H₅⁴⁺ as a regular pentagon: a two-sided bound from Temple's inequality, with the next level bounded by Sturmians

An electron moves around these fixed nuclei, with positions (x, y, z) in bohr:
  1: charge 1 at (1.02, 0, 0)
  2: charge 1 at (0.32, 0.97, 0)
  3: charge 1 at (−0.83, 0.6, 0)
  4: charge 1 at (−0.83, −0.6, 0)
  5: charge 1 at (0.32, −0.97, 0)
E is the ground-state energy. In atomic units, without the constant repulsion between the nuclei, H = −∇²/2 + V, where V is the sum over the nuclei of −(charge)/(distance from the nucleus). Write Δ for ∇².
A variational calculation with many Gaussians gives E ≈ −3.5699 (computed). It guides the search, but the proof does not rely on it. The task is to bound E from both sides, without a basis set. Proved bounds are rounded outwards at each step, and the window comes from the printed bounds.

Let E₁ be the next level among states that are even in y and z, as the lowest one is. On these states (H − E)(H − E₁) ≥ 0, as no level lies between. For a trial state with mean ⟨H⟩ < E₁ and variance σ² = ⟨H²⟩ − ⟨H⟩², that gives
  ⟨H⟩ − σ²/(E₁ − ⟨H⟩) ≤ E ≤ ⟨H⟩ (Temple's inequality).
E₁ may be replaced by a proved lower bound that is still above ⟨H⟩, but not by a variational estimate, which is too high. So first bound E₁ from below.

Let T = (k² − ∇²)/2. By the Birman–Schwinger principle, H has as many levels below −k²/2 as −kT⁻¹V has eigenvalues above k. For one nucleus of charge Z, that operator's eigenvalues are Z/n, and its eigenfunctions are the Sturmians of shell n, which are hydrogen-like orbitals that all have the exponent k. Keep the shells n ≤ N on each nucleus, and raise its other eigenvalues to Z/(N + 1). In the inner product ⟨f|T|g⟩, that gives
  −kT⁻¹V ≤ C + F,
where the number C is the sum of Z/(N + 1) over the nuclei, and F is the sum of Z(1/n − 1/(N + 1)) times the projection on each shell that is kept. F has finite rank, so its eigenvalues are those of a small matrix of the Sturmians' overlaps. These are polynomials times exponentials, such as (1 + kR) exp(−kR) for two 1s Sturmians a distance R apart. If C plus F's second largest eigenvalue on these states is at most k, then E₁ ≥ −k²/2. Here are the smallest such k, rounded up, as shells are added:
  N | size of the matrix | C | k | F's two largest eigenvalues | −k²/2, rounded down
  1 | 3 | 2.500 | 3.03 | 0.641, 0.523 | −4.60
  2 | 11 | 1.667 | 2.46 | 1.208, 0.787 | −3.03
  3 | 27 | 1.250 | 2.32 | 1.652, 1.069 | −2.70
At k = 2.32, the condition was verified in interval arithmetic, which proves E₁ ≥ −2.7.

Terms that are alike share a coefficient, and are written as sums:
  Σ is over all the nuclei
  Σ_K is over the pairs (1, 2), (1, 5), (2, 3), (3, 4) and (4, 5), 1.2 apart
Inside a sum, a is the electron's distance from the first nucleus and b from the second. So |∇a| = 1 and Δa = 2/a, and c = ∇a·∇b is the cosine of the angle between the directions to the two nuclei. Also r² = x² + y² + z².

Now take ψ = P, with P a combination of Slater-like functions, so that Hψ = VP − ΔP/2. The variance is the mean square of Hψ/ψ − ⟨H⟩, the deviation of the local energy. The tables of regions show where that is large, but do not steer the search. Each round scans a fixed list of functions, with exponents and constants sized from the variational calculation, skipping any that are nearly combinations of those in use. Of the candidates that do not raise ⟨H⟩ too far, it keeps the one that gives the least σ². The others shown are sampled afterwards, favouring a low σ² or ⟨H⟩ but leaving out near-ties with the one kept. These rounds are only computed, and the last state is then treated rigorously.

Using the computed E, draw an exponent at random near 0.9√(−2E), and round it. Start with equal orbitals on all the nuclei, P = Σ(exp(−2.4a)).
Then ⟨H⟩ ≈ −3.28 and σ² ≈ 5.0. Temple's correction is about 5.0/0.58 ≈ 8.6.

Round 1. The variance comes from these regions:
  region | probability | share of σ² | mean deviation there
  within 0.5 of a nucleus | 37% | 88% | 1.3
  elsewhere | 63% | 12% | −0.8
Some of the candidates have these Laplacians:
  f = exp(−2.4√(3 + r²)), Δf = (5.76r²/(3 + r²) + 2.4r²/((3 + r²)√(3 + r²)) − 7.2/√(3 + r²)) exp(−2.4√(3 + r²)).
  f = Σ_K((a² − b²) exp(−6a) + (b² − a²) exp(−6b)), Δf = Σ_K((−36a + 12b²/a + 36a² − 36b² + 24bc) exp(−6a) + (12a²/b − 36b − 36a² + 24ac + 36b²) exp(−6b)).
  f = Σ(exp(−6a)), Δf = Σ((36 − 12/a) exp(−6a)).
  f = Σ_K((a + b) exp(−1.2a − 1.2b)), Δf = Σ_K((2/a − 2.4(a + b)/a + 2/b − 2.4(a + b)/b − 4.8(1 + c) + 2.88(1 + c)(a + b)) exp(−1.2a − 1.2b)).
  f = Σ_K((a − b)² exp(−1.2a − 1.2b)), Δf = Σ_K((4(a − b)/a − 2.4(a − b)²/a − 4(a − b)/b − 2.4(a − b)²/b + 4(1 − c) + 2.88(1 + c)(a − b)²) exp(−1.2a − 1.2b)).
With the coefficients that minimize σ² for each of the 39 candidates, the results include:
  function | its coefficient | ⟨H⟩ | σ²
  exp(−2.4√(3 + r²)) | 110 | −3.541 | 0.127
  Σ_K((a² − b²) exp(−6a) + (b² − a²) exp(−6b)) | 0.12 | −3.404 | 1.13
  Σ(exp(−6a)) | −0.33 | −3.396 | 1.14
  Σ_K((a + b) exp(−1.2a − 1.2b)) | 2.0 | −3.496 | 0.191
  Σ_K((a − b)² exp(−1.2a − 1.2b)) | −0.94 | −3.552 | 0.165
Keep exp(−2.4√(3 + r²)). Rounded, P = Σ(exp(−2.4a)) + 110 exp(−2.4√(3 + r²)).
Then ⟨H⟩ ≈ −3.54 and σ² ≈ 0.13. Temple's correction is about 0.13/0.84 ≈ 0.15.

Round 2. The variance comes from these regions:
  region | probability | share of σ² | mean deviation there
  within 0.5 of a nucleus | 22% | 45% | −0.3
  in between | 77% | 53% | 0.09
  over 2 from every nucleus | 1% | 2% | 0.49
Some of the candidates have these Laplacians:
  f = Σ(a² exp(−6a)), Δf = Σ((6 − 36a + 36a²) exp(−6a)).
  f = Σ_K(exp(−0.48a − 1.92b) + exp(−1.92a − 0.48b)), Δf = Σ_K((−0.96/a − 3.84/b + 0.2304(17 + 8c)) exp(−0.48a − 1.92b) + (−3.84/a − 0.96/b + 0.2304(17 + 8c)) exp(−1.92a − 0.48b)).
  f = Σ_K((a − b) exp(−2.4a) + (b − a) exp(−2.4b)), Δf = Σ_K((2/a − 2/b − 9.6 + 4.8b/a + 5.76a − 5.76b + 4.8c) exp(−2.4a) + (−2/a + 2/b − 9.6 + 4.8a/b − 5.76a + 5.76b + 4.8c) exp(−2.4b)).
  f = Σ_K(exp(−1.2a − 1.2b)), Δf = Σ_K((−2.4/a − 2.4/b + 2.88(1 + c)) exp(−1.2a − 1.2b)).
With the coefficients that minimize σ² for each of the 38 candidates, the results include:
  function | its coefficient | ⟨H⟩ | σ²
  Σ(a² exp(−6a)) | 4.0 | −3.5528 | 0.0861
  Σ_K((a + b) exp(−1.2a − 1.2b)) | 0.42 | −3.5385 | 0.119
  Σ_K(exp(−0.48a − 1.92b) + exp(−1.92a − 0.48b)) | −2.4 | −3.5654 | 0.0147
  Σ_K((a − b) exp(−2.4a) + (b − a) exp(−2.4b)) | 0.21 | −3.5645 | 0.0178
  Σ_K(exp(−1.2a − 1.2b)) | 7.6 | −3.5657 | 0.0156
Keep Σ_K(exp(−0.48a − 1.92b) + exp(−1.92a − 0.48b)). Rounded, P = Σ(exp(−2.4a)) − 80 exp(−2.4√(3 + r²)) − 2.4 Σ_K(exp(−0.48a − 1.92b) + exp(−1.92a − 0.48b)).
Then ⟨H⟩ ≈ −3.566 and σ² ≈ 0.015. Temple's correction is about 0.015/0.87 ≈ 0.017.

Round 3. The variance comes from these regions:
  region | probability | share of σ² | mean deviation there
  within 0.5 of a nucleus | 25% | 13% | within ±0.005
  in between | 74% | 84% | within ±0.005
  over 2 from every nucleus | 1% | 3% | 0.31
Some of the candidates have these Laplacians:
  f = Σ(a³ exp(−2.4a)), Δf = Σ((12a − 19.2a² + 5.76a³) exp(−2.4a)).
  f = exp(−2.4√(1 + r²)), Δf = (5.76r²/(1 + r²) + 2.4r²/((1 + r²)√(1 + r²)) − 7.2/√(1 + r²)) exp(−2.4√(1 + r²)).
  f = exp(−4√(3 + r²)), Δf = (16r²/(3 + r²) + 4r²/((3 + r²)√(3 + r²)) − 12/√(3 + r²)) exp(−4√(3 + r²)).
With the coefficients that minimize σ² for each of the 36 candidates, the results include:
  function | its coefficient | ⟨H⟩ | σ²
  Σ(a³ exp(−2.4a)) | 0.17 | −3.5679 | 0.00927
  exp(−2.4√(1 + r²)) | −7.7 | −3.5694 | 0.00445
  exp(−4√(3 + r²)) | −600 | −3.5695 | 0.00371
Keep exp(−4√(3 + r²)). Rounded, P = Σ(exp(−2.4a)) − 55 exp(−2.4√(3 + r²)) − 2.4 Σ_K(exp(−0.48a − 1.92b) + exp(−1.92a − 0.48b)) − 600 exp(−4√(3 + r²)).
Then ⟨H⟩ ≈ −3.5695 and σ² ≈ 0.0038. Temple's correction is about 0.0038/0.87 ≈ 0.0044.

Round 4. The variance comes from these regions:
  region | probability | share of σ² | mean deviation there
  within 0.5 of a nucleus | 25% | 42% | within ±0.005
  in between | 75% | 55% | within ±0.005
  over 2 from every nucleus | under 0.5% | 3% | 0.17
Some of the candidates have these Laplacians:
  f = exp(−4√(1 + r²)), Δf = (16r²/(1 + r²) + 4r²/((1 + r²)√(1 + r²)) − 12/√(1 + r²)) exp(−4√(1 + r²)).
  f = r² exp(−2.4√(3 + r²)), Δf = (6 + 5.76r⁴/(3 + r²) + 2.4r⁴/((3 + r²)√(3 + r²)) − 16.8r²/√(3 + r²)) exp(−2.4√(3 + r²)).
  f = Σ_K(exp(−2a − 2b)), Δf = Σ_K((−4/a − 4/b + 8 + 8c) exp(−2a − 2b)).
With the coefficients that minimize σ² for each of the 35 candidates, the results include:
  function | its coefficient | ⟨H⟩ | σ²
  exp(−4√(1 + r²)) | no gain (meaning under about 1%)
  r² exp(−2.4√(3 + r²)) | 1.8 | −3.56954 | 0.00352
  Σ_K(exp(−2a − 2b)) | 0.96 | −3.56971 | 0.00195
Keep Σ_K(exp(−2a − 2b)). Rounded, P = Σ(exp(−2.4a)) − 35 exp(−2.4√(3 + r²)) − 2.32 Σ_K(exp(−0.48a − 1.92b) + exp(−1.92a − 0.48b)) − 600 exp(−4√(3 + r²)) + Σ_K(exp(−2a − 2b)).
Then ⟨H⟩ ≈ −3.5697 and σ² ≈ 0.0020. Temple's correction is about 0.0020/0.87 ≈ 0.0023.

Round 5. The variance comes from these regions:
  region | probability | share of σ² | mean deviation there
  within 0.5 of a nucleus | 25% | 32% | −0.005
  in between | 75% | 66% | 0.001
  over 2 from every nucleus | under 0.5% | 2% | 0.10
Some of the candidates have these Laplacians:
  f = Σ_K(b² exp(−2.4a) + a² exp(−2.4b)), Δf = Σ_K((6 − 4.8b²/a + 5.76b² − 9.6bc) exp(−2.4a) + (6 − 4.8a²/b + 5.76a² − 9.6ac) exp(−2.4b)).
  f = r² exp(−2.4√(1 + r²)), Δf = (6 + 5.76r⁴/(1 + r²) + 2.4r⁴/((1 + r²)√(1 + r²)) − 16.8r²/√(1 + r²)) exp(−2.4√(1 + r²)).
  f = Σ_K(ab exp(−3a − 3b)), Δf = Σ_K((2a/b + 2b/a − 6a(2 + c) − 6b(2 + c) + 2c + 18ab(1 + c)) exp(−3a − 3b)).
  f = Σ(exp(−2.4a)/(1 + a)), Δf = Σ((−4.8/(a(1 + a)) + 5.76/(1 + a) − 2/(a(1 + a)²) + 4.8/(1 + a)² + 2/(1 + a)³) exp(−2.4a)).
With the coefficients that minimize σ² for each of the 29 candidates, the results include:
  function | its coefficient | ⟨H⟩ | σ²
  Σ_K(b² exp(−2.4a) + a² exp(−2.4b)) | 0.022 | −3.56977 | 0.00176
  r² exp(−2.4√(1 + r²)) | 0.59 | −3.56974 | 0.00191
  Σ_K(ab exp(−3a − 3b)) | 0.60 | −3.56971 | 0.00192
  Σ(exp(−2.4a)/(1 + a)) | −0.13 | −3.56972 | 0.00167
Keep Σ(exp(−2.4a)/(1 + a)). Rounded, P = Σ(exp(−2.4a)) − 20 exp(−2.4√(3 + r²)) − 1.77 Σ_K(exp(−0.48a − 1.92b) + exp(−1.92a − 0.48b)) − 400 exp(−4√(3 + r²)) + Σ_K(exp(−2a − 2b)) − 0.13 Σ(exp(−2.4a)/(1 + a)).
Then ⟨H⟩ ≈ −3.5697 and σ² ≈ 0.0017. Temple's correction is about 0.0017/0.87 ≈ 0.0020.
In one more round, the best candidate cuts σ² by less than 13%, so stop here.

For the last state kept, integration with interval arithmetic on boxes, with separate bounds at the nuclei and far away, gives −3.56990 ≤ ⟨H⟩ ≤ −3.56956 and σ² ≤ 0.00173. Temple's correction is at most 0.00173/0.869 ≤ 0.00200, which proves −3.57190 ≤ E ≤ −3.56956, a window of 0.0023.